Ground-state bootstrap of a soft mode with two components

On the whole of ℝ², with ħ = 1, H = ½(p_x² + p_y²) + V and
  V = (x² + y²) + (x² + y²)² − x²y² + 0.25(x² + y²)³ − (x + y) + 0.5x².
Bound the ground energy E₀ on both sides.

Bounds, including derived ones, are rounded outwards (lower ones down, upper ones up). Widths, growth factors and percentages come from the printed numbers, and keep two significant digits.

Expanded, V = 0.25x⁶ + 0.75x⁴y² + 0.75x²y⁴ + 0.25y⁶ + x⁴ + x²y² + y⁴ + 1.5x² + y² − x − y. The partial derivatives of V are
  V_x = 1.5x⁵ + 3x³y² + 1.5xy⁴ + 4x³ + 2xy² + 3x − 1
  V_y = 1.5x⁴y + 3x²y³ + 1.5y⁵ + 2x²y + 4y³ + 2y − 1
Stationarity, ⟨[H, O]⟩ = 0, gives
  O = xp_x: ⟨p_x²⟩ = 1.5⟨x⁶⟩ + 3⟨x⁴y²⟩ + 1.5⟨x²y⁴⟩ + 4⟨x⁴⟩ + 2⟨x²y²⟩ + 3⟨x²⟩ − ⟨x⟩
  O = yp_y: ⟨p_y²⟩ = 1.5⟨x⁴y²⟩ + 3⟨x²y⁴⟩ + 1.5⟨y⁶⟩ + 2⟨x²y²⟩ + 4⟨y⁴⟩ + 2⟨y²⟩ − ⟨y⟩
  O = p_x: 1.5⟨x⁵⟩ + 3⟨x³y²⟩ + 1.5⟨xy⁴⟩ + 4⟨x³⟩ + 2⟨xy²⟩ + 3⟨x⟩ − 1 = 0
  O = p_y: 1.5⟨x⁴y⟩ + 3⟨x²y³⟩ + 1.5⟨y⁵⟩ + 2⟨x²y⟩ + 4⟨y³⟩ + 2⟨y⟩ − 1 = 0
So E₀ = ⟨ε⟩, with ε = x⁶ + 3x⁴y² + 3x²y⁴ + y⁶ + 3x⁴ + 3x²y² + 3y⁴ + 3x² + 2y² − 1.5x − 1.5y.

Every state has ⟨O†O⟩ ≥ 0, and the ground state also has ⟨O†[H, O]⟩ ≥ 0, as O cannot lower its energy. For O = ∂_x + W, with a polynomial W, these are ⟨P⟩ ≥ 0 and ⟨N⟩ ≥ 0, where
  P = xV_x + W² − W_x, N = ½V_xx − 2WV_x + 0.5|∇W|², and likewise in the other variables.

From below:
  O = ∂_x − 0.41 + 2.2x + 0.05y + 0.09x² + 0.04xy + 0.05y² + 0.53x³ − 0.06x²y + 0.28xy² − 0.05y³: P₁ = 1.7809x⁶ − 0.0636x⁵y + 3.3004x⁴y² − 0.0866x³y³ + 1.5844x²y⁴ − 0.028xy⁵ + 0.0025y⁶ + 0.0954x⁵ + 0.0316x⁴y + 0.0986x³y² + 0.0074x²y³ + 0.024xy⁴ − 0.005y⁵ + 6.3401x⁴ − 0.2038x³y + 3.2366x²y² − 0.188xy³ − 0.0025y⁴ − 0.0386x³ + 0.2342x²y − 0.0056xy² + 0.046y³ + 6.1762x² + 0.3072xy − 0.3185y² − 2.984x − 0.081y − 2.0319
  O = ∂_y − 0.43 − 0.05x + 2y + 0.02x² + 0.09y² + 0.07x³ + 0.44x²y + 0.06xy² + 0.57y³: P₂ = 0.0049x⁶ + 0.0616x⁵y + 1.702x⁴y² + 0.1326x³y³ + 3.5052x²y⁴ + 0.0684xy⁵ + 1.8249y⁶ + 0.0028x⁵ + 0.0176x⁴y + 0.015x³y² + 0.102x²y³ + 0.0108xy⁴ + 0.1026y⁵ − 0.0066x⁴ + 0.236x³y + 3.7576x²y² + 0.183xy³ + 6.2881y⁴ − 0.0622x³ − 0.2984x²y − 0.0606xy² − 0.1302y³ − 0.4547x² − 0.32xy + 4.2126y² + 0.043x − 2.9y − 1.8151
  ε − 0.505P₁ − 0.499P₂ + 0.001V_x + 0.001V_y = 0.0982004x⁶ + 0.0013796x⁵y + 0.484x⁴y² − 0.0224344x³y³ + 0.4507832x²y⁴ − 0.0199916xy⁵ + 0.0881124y⁶ − 0.0480742x⁵ − 0.0232404x⁴y − 0.054278x³y² − 0.051635x²y³ − 0.0160092xy⁴ − 0.0471724y⁵ − 0.1984571x⁴ − 0.014845x³y − 0.5095254x²y² + 0.003623xy³ − 0.1364994y⁴ + 0.0545308x³ + 0.0326306x²y + 0.0350674xy² + 0.0457398y³ + 0.1079143x² + 0.004544xy + 0.0587551y² − 0.011537x − 0.009995y + 1.9298444
This is 1.924 plus a sum of squares, whose exact Gram matrix has size 9.
Hence E₀ ≥ 1.924.

From above:
  O = ∂_x + 3x − 0.1y + 0.1xy − 0.1y² − 0.1x²y + 0.1y³: N₃ = 0.3x⁷y + 0.3x⁵y³ − 0.3x³y⁵ − 0.3xy⁷ − 0.3x⁶y + 0.3x⁵y² − 0.6x⁴y³ + 0.6x³y⁴ − 0.3x²y⁵ + 0.3xy⁶ − 9x⁶ + 1.1x⁵y − 18x⁴y² + 0.2x³y³ − 9x²y⁴ − 0.1xy⁵ − 0.8x⁴y + 0.8x³y² − 0.4x²y³ + 0.4xy⁴ − 20.245x⁴ + 1.4x³y − 7.51x²y² − 0.2xy³ + 0.795y⁴ − 0.01x³ − 0.78x²y + 0.61xy² + 0.14y³ − 11.985x² + 0.18xy + 0.795y² + 5.99x + 0.12y + 6.005
  O = ∂_y + 3y − 0.1x² + 0.1xy + 0.1x³ − 0.1xy²: N₄ = −0.3x⁷y − 0.3x⁵y³ + 0.3x³y⁵ + 0.3xy⁷ + 0.3x⁶y − 0.3x⁵y² + 0.6x⁴y³ − 0.6x³y⁴ + 0.3x²y⁵ − 0.3xy⁶ − 0.4x⁵y − 9x⁴y² − 0.4x³y³ − 18x²y⁴ + 0.8xy⁵ − 9y⁶ + 0.4x⁴y − 0.4x³y² + 0.8x²y³ − 0.8xy⁴ + 0.795x⁴ − 0.4x³y − 7.51x²y² + 0.4xy³ − 20.245y⁴ + 0.14x³ + 0.41x²y − 0.58xy² − 0.01y³ + 0.825x² − 0.42xy − 5.995y² + 0.3x + 6y + 5.5
  −ε − 0.19N₃ − 0.19N₄ − 0.06V_x − 0.08V_y = 0.71x⁶ − 0.133x⁵y + 2.13x⁴y² + 0.038x³y³ + 2.13x²y⁴ − 0.133xy⁵ + 0.71y⁶ − 0.09x⁵ − 0.044x⁴y − 0.256x³y² − 0.316x²y³ − 0.014xy⁴ − 0.12y⁵ + 0.6955x⁴ − 0.19x³y − 0.1462x²y² − 0.038xy³ + 0.6955y⁴ − 0.2647x³ − 0.0897x²y − 0.1257xy² − 0.3447y³ − 0.8796x² + 0.0456xy − 1.012y² + 0.1249x + 0.1772y − 2.04595
This is −2.4 plus a sum of squares, whose exact Gram matrix has size 9.
Hence E₀ ≤ 2.4.

Give weight 1 to x and y and weight 3 to each momentum. Both conditions, for all O up to a total weight, and stationarity, for products of two such O, form a semidefinite program in the moments. Its least and greatest ⟨H⟩ bound E₀, and its duals are checked exactly. The width between the bounds is relative to the zero-point energy, E₀ − min V ≈ 2.30.

constraints | free moments | lower | upper | width | seconds
⟨V⟩ with position moments only | 27 | −0.3576 | none | — | 0.02
weight 3, without ⟨O†[H, O]⟩ ≥ 0 | 24 | 1.930 | none | — | 0.03
weight 3 (12 operators) | 33 | 1.930 | 2.12 | 0.083 | 0.06
weight 4 (21 operators) | 60 | 1.9400 | 1.9453 | 0.0023 | 0.2
weight 5 (33 operators) | 94 | 1.944081 | 1.944179 | 4.3×10⁻⁵ | 1
weight 6 (51 operators) | 126 | 1.9441391 | 1.94414100 | 8.3×10⁻⁷ | 4
weight 7 (75 operators) | 177 | 1.94414026 | 1.94414027 | 4.3×10⁻⁹ | 15

Trial states give E₀ ≤ 1.9483 (Hartree product) and E₀ ≤ 1.94414027 (44 oscillator states a variable). The bootstrap's upper bound passes the first at weight 4.

With constraints left out at weight 4, each bound's distance from the opposite end of the best interval, [1.94414026, 1.94414027], grows by the factor in brackets:

restriction | lower | upper
⟨O†O⟩ only without momenta | 0.80 (×280) | 2.24 (×260)
⟨O†[H, O]⟩ ≥ 0 only to weight 3, stationarity kept | 1.9354 (×2.1) | 1.9457 (×1.3)
⟨O†O⟩ only to weight 3 | 1.931 (×3.2) | 2.10 (×130)
no O of weight 4 acts on x | 1.931 (×3.2) | 2.06 (×100)
no O of weight 4 acts on y | 1.931 (×3.2) | 2.08 (×120)

The same constraints bound other means. The further columns are uncertified.

mean of | certified at weight 4 | a loose optimum at weight 3, without ⟨O†[H, O]⟩ ≥ 0 | Hartree product state
x | [0.1460, 0.1475] | 0.15 | 0.15
y | [0.1669, 0.1689] | 0.17 | 0.17
x² | [0.2091, 0.2109] | 0.21 | 0.21
y² | [0.2273, 0.2296] | 0.23 | 0.23
xy | [0.0217, 0.0232] | 0.023 | 0.024
x⁴ | [0.1209, 0.1257] | 0.13 | 0.12
p_x² | [1.3374, 1.3444] | 1.33 | 1.35

The variance of y is at least 0.198, so the dipole sum rule makes its polarizability at least 4 × 0.198² ≥ 0.156. A Gaussian with variances 0.18 and 0.19, centred at (0.14, 0.16), gives E₀ ≤ 1.9731, above the best upper bound by 1.3% of the zero-point energy. The harmonic approximation min V + ½Σω, with min V ≈ −0.358 and ω ≈ 1.90, 2.17, gives 1.677, which is provably too low.